Two-electron density-matrix bounds for quartet AgC at 2.9 Å, (11e, 8o)

The bond is stretched from 1.99 to 2.9 Å. H is the Coulomb Hamiltonian of 11 electrons in the 8 natural orbitals of a ⁴A₂ CASSCF/def2-SVP (core potential on Ag) solution, with 7 inner orbitals (4 a₁, 1 a₂, 1 b₁, 1 b₂) kept full. This finite model is defined by its integrals in double precision, and its lower bounds say nothing about the continuum.

Orbitals (C2v labels; main atomic weights):
1 (b₁), 2 (b₂): Ag 4dπ
3 (a₁): Ag 4dσ
4 (a₁): C 2sσ
5 (a₁): σ; Ag 5s 66%, C 2p 29%
6 (b₁), 7 (b₂): C 2pπ
8 (a₁): σ*; C 2p 70%, Ag 5s 26%

The determinant Φ with occupations |22221110⟩ and unpaired spins up lies at −183.7295 hartree. E is H's lowest quartet eigenvalue, in millihartree (mEh) from there, and −E will be called the correlation energy. How closely does each positivity condition bound E, and what does it forbid?

Energy bounds are rounded outwards (lower ones down, upper ones up). The gaps and percentages that follow come from the printed numbers, and are rounded up where marked ≤ and down where marked ≥.

⟨H⟩ is linear in the one- and two-electron density matrices (the moments), so its minimum under conditions that every state obeys is a lower bound, here certified in interval arithmetic. The minimizing moments are called the optimum. With annihilators a, occupations n = a†a and their total N, ⟨B†B⟩ ≥ 0 for any linear combination B of monomials aa (D), a†a† (Q) or a†a (G). For aaa (T1) or a†aa (T2), the three-electron terms cancel in ⟨B†B + BB†⟩ ≥ 0. With S_z = S = 3/2, the sum rules are ⟨X(N↑ − 7)⟩ = ⟨X(N↓ − 4)⟩ = ⟨XS₊⟩ = 0 for X = 1 or a†a. They fix 21 ↑↑, 28 ↑↓ and 6 ↓↓ electron pairs, and 0, 4 and 6 hole pairs. The 876 distinct moments fill blocks of these sizes.
operators | A₁ | A₂ | B₁ | B₂
D, Q, ΔS_z = 0 | 24 | 8 | 16 | 16
D, Q, ΔS_z = ±1 | 8 | 4 | 8 | 8
G, ΔS_z = 0 | 48 | 16 | 32 | 32
G, ΔS_z = ±1 | 24 | 8 | 16 | 16
T1, ΔS_z = ±1/2 | 64 | 48 | 56 | 56
T1, ΔS_z = ±3/2 | 12 | 16 | 14 | 14
T2, ΔS_z = ±1/2 | 224 | 144 | 184 | 184
T2, ΔS_z = ±3/2 | 64 | 48 | 56 | 56

H couples Φ by V = 54 mEh to a function with occupations |22211111⟩ that lies Δ = 343 above it, so those two alone reach about Δ/2 − √(V² + Δ²/4) = −8.3. Full CI (144 ⁴A₂ functions) gives a state Ψ with the leading weights |22221110⟩ 0.960, |22211111⟩ 0.025, |22201112⟩ 0.013, |22202111⟩ 0.0015 and occupations 2.000, 2.000, 2.000, 1.946, 1.002, 1.000, 1.000, 0.053. Ψ proves E ≤ −21.2119 and is numerically exact, so a lower bound's gap to that is its own slack. Among cheaper upper bounds, CISD (59 functions) gives −21.2099, CISDT (116 functions) gives −21.2119 and CISDTQ (142 functions) gives −21.2119, with excitations counted by orbital occupations.

In the ladder, Pauli caps each spin orbital at one electron. An eigenvalue is the least value of a condition's mean square over B with coefficients of norm 1, and the last column has those below −10⁻⁵ of the next two conditions, at each optimum.
conditions | E ≥ | gap | gap over −E | seconds | eigenvalues
D | −10708 | 10686.7881 | 50381% | 0.3 | Q −4.5, G −26
D+Pauli | −8553 | 8531.7881 | 40222% | 0.4 | Q −1.0, G −8.0
DQ | −41.9 | 20.6881 | 98% | 0.6 | G −0.24, T1 −0.14
DG | −23.123 | 1.9111 | 9.0% | 0.7 | Q −0.011, T1 −0.010
DQG | −21.2183 | 0.0064 | 0.030% | 0.8 | T1 −0.00003, T2 −0.00005
DQG+T1 | −21.2129 | 0.0010 | 0.0047% | 1.6 | –
DQG+T2 | −21.2121 | 0.0002 | ≤ 0.00095% | 11 | –
DQG+T1+T2 | −21.2121 | 0.0002 | ≤ 0.00095% | 12 | –

D alone lets orbital 3 [Ag 4dσ] hold 5.48 electrons, and Pauli closes 20% of the D gap.

The D+Pauli optimum violates Q, for example on orbitals 1, 2 [Ag 4dπ]. For B = a†₁↑a†₂↑, B†B = (1−n₁↑)(1−n₂↑) = 1 − n₁↑ − n₂↑ + n₁↑n₂↑ has the rounded mean 0.000 in Ψ, but −1.000 in that optimum. In all, Q closes 99.8% of the D+Pauli gap. Imposing this inequality alone gives E ≥ −7997, or 6.5% of the gain from Q. All of Q on these 2 orbitals gives E ≥ −6956, or 19% of that gain.

The DQ optimum violates G, for example on orbitals 5 [σ] and 8 [σ*]. Take B₁ = a†₈↑a₅↓ and B₂ = a†₅↑a₅↓.
rounded mean of | Ψ | DQ
B₁†B₁ = n₅↓(1−n₈↑) = n₅↓ − n₅↓n₈↑ | 0.000 | 0.071
B₂†B₂ = (1−n₅↑)n₅↓ = n₅↓ − n₅↑n₅↓ | 0.020 | 0.053
B₁†B₂ = −n₅↓a†₅↑a₈↑ | −0.001 | 0.154
For B = B₁ − B₂, the last column gives ⟨B†B⟩ = 0.071 + 0.053 − 2×0.154 = −0.184, against 0.022 in Ψ. In all, G closes 99.97% of the DQ gap. Imposing this 2×2 block alone gives E ≥ −39.46, or 12% of the gain from G. All of G on these 2 orbitals gives E ≥ −37.70, or 20% of that gain.

The DG optimum violates Q, for example on orbitals 3 [Ag 4dσ], 4 [C 2sσ], 5 [σ] and 8 [σ*]. Take B₁ = a†₃↓a†₅↑ and B₂ = a†₄↓a†₈↑.
rounded mean of | Ψ | DG
B₁†B₁ = (1−n₃↓)(1−n₅↑) = 1 − n₃↓ − n₅↑ + n₃↓n₅↑ | 0.000 | 0.002
B₂†B₂ = (1−n₄↓)(1−n₈↑) = 1 − n₄↓ − n₈↑ + n₄↓n₈↑ | 0.001 | 0.001
B₁†B₂ = a₅↑a₃↓a†₄↓a†₈↑ = a†₄↓a†₈↑a₅↑a₃↓ | 0.000 | 0.006
In the last column the cross term's size exceeds the Cauchy–Schwarz limit √(0.002×0.001) = 0.001. For B = B₁ − B₂, ⟨B†B⟩ = 0.002 + 0.001 − 2×0.006 = −0.009, against 0.001 in Ψ. In all, Q closes 99.7% of the DG gap. Imposing this 2×2 block alone gives E ≥ −23.090, or 1.7% of the gain from Q. All of Q on these 4 orbitals gives E ≥ −22.021, or 58% of that gain.

The DQG optimum violates T1, for example on orbitals 1 [Ag 4dπ] and 6 [C 2pπ]. For B = a₆↓a₆↑a₁↓ (braces are anticommutators), {B†, B} = n₁↓n₆↑n₆↓ + (1−n₁↓)(1−n₆↑)(1−n₆↓) = 1 − n₁↓ − n₆↑ − n₆↓ + n₁↓n₆↑ + n₁↓n₆↓ + n₆↑n₆↓ has the mean 0.000003 in Ψ, but −0.000006 in that optimum. In all, T1 closes 84% of the DQG gap. Imposing this inequality alone gains next to nothing. All of T1 on these 2 orbitals gains next to nothing.

T2 closes 97% of the DQG gap. Its eigenvalue −0.00005 at that optimum belongs to B = 0.65 n₄↓a₈↑ − 0.32 n₅↓a₈↑ − 0.29 a†₅↓a₈↓a₈↑ − 0.29 n₁↓a₈↑ − 0.29 n₂↓a₈↑ + …

The optima's moments, here and above, are uncertified. In this selection, n with no arrow counts both spins, and S is an orbital's spin.
rounded mean of | Ψ | DQG+T1+T2 | DQG+T1 | DQG | DQ
n₁, n₂ | 2.000 | 2.000 | 2.000 | 2.000 | 1.836
n₃ | 2.000 | 2.000 | 2.000 | 2.000 | 1.966
n₄ | 1.946 | 1.946 | 1.946 | 1.946 | 1.856
n₅ | 1.002 | 1.002 | 1.002 | 1.002 | 1.172
n₆, n₇ | 1.000 | 1.000 | 1.000 | 1.000 | 0.994
n₈ | 0.053 | 0.053 | 0.053 | 0.053 | 0.345
a†₈↑a†₈↓a₄↓a₄↑ | −0.110 | −0.110 | −0.110 | −0.110 | −0.165
S₆·S₇ | 0.250 | 0.250 | 0.250 | 0.250 | 0.230
S₅·S₆ | 0.233 | 0.233 | 0.233 | 0.233 | 0.106

So −21.2121 ≤ E ≤ −21.2119. CISD provably holds at least 21.2099/21.2183 ≥ 99.9% of the correlation energy by DQG, and 21.2099/21.2121 ≥ 99.9% by DQG+T1+T2.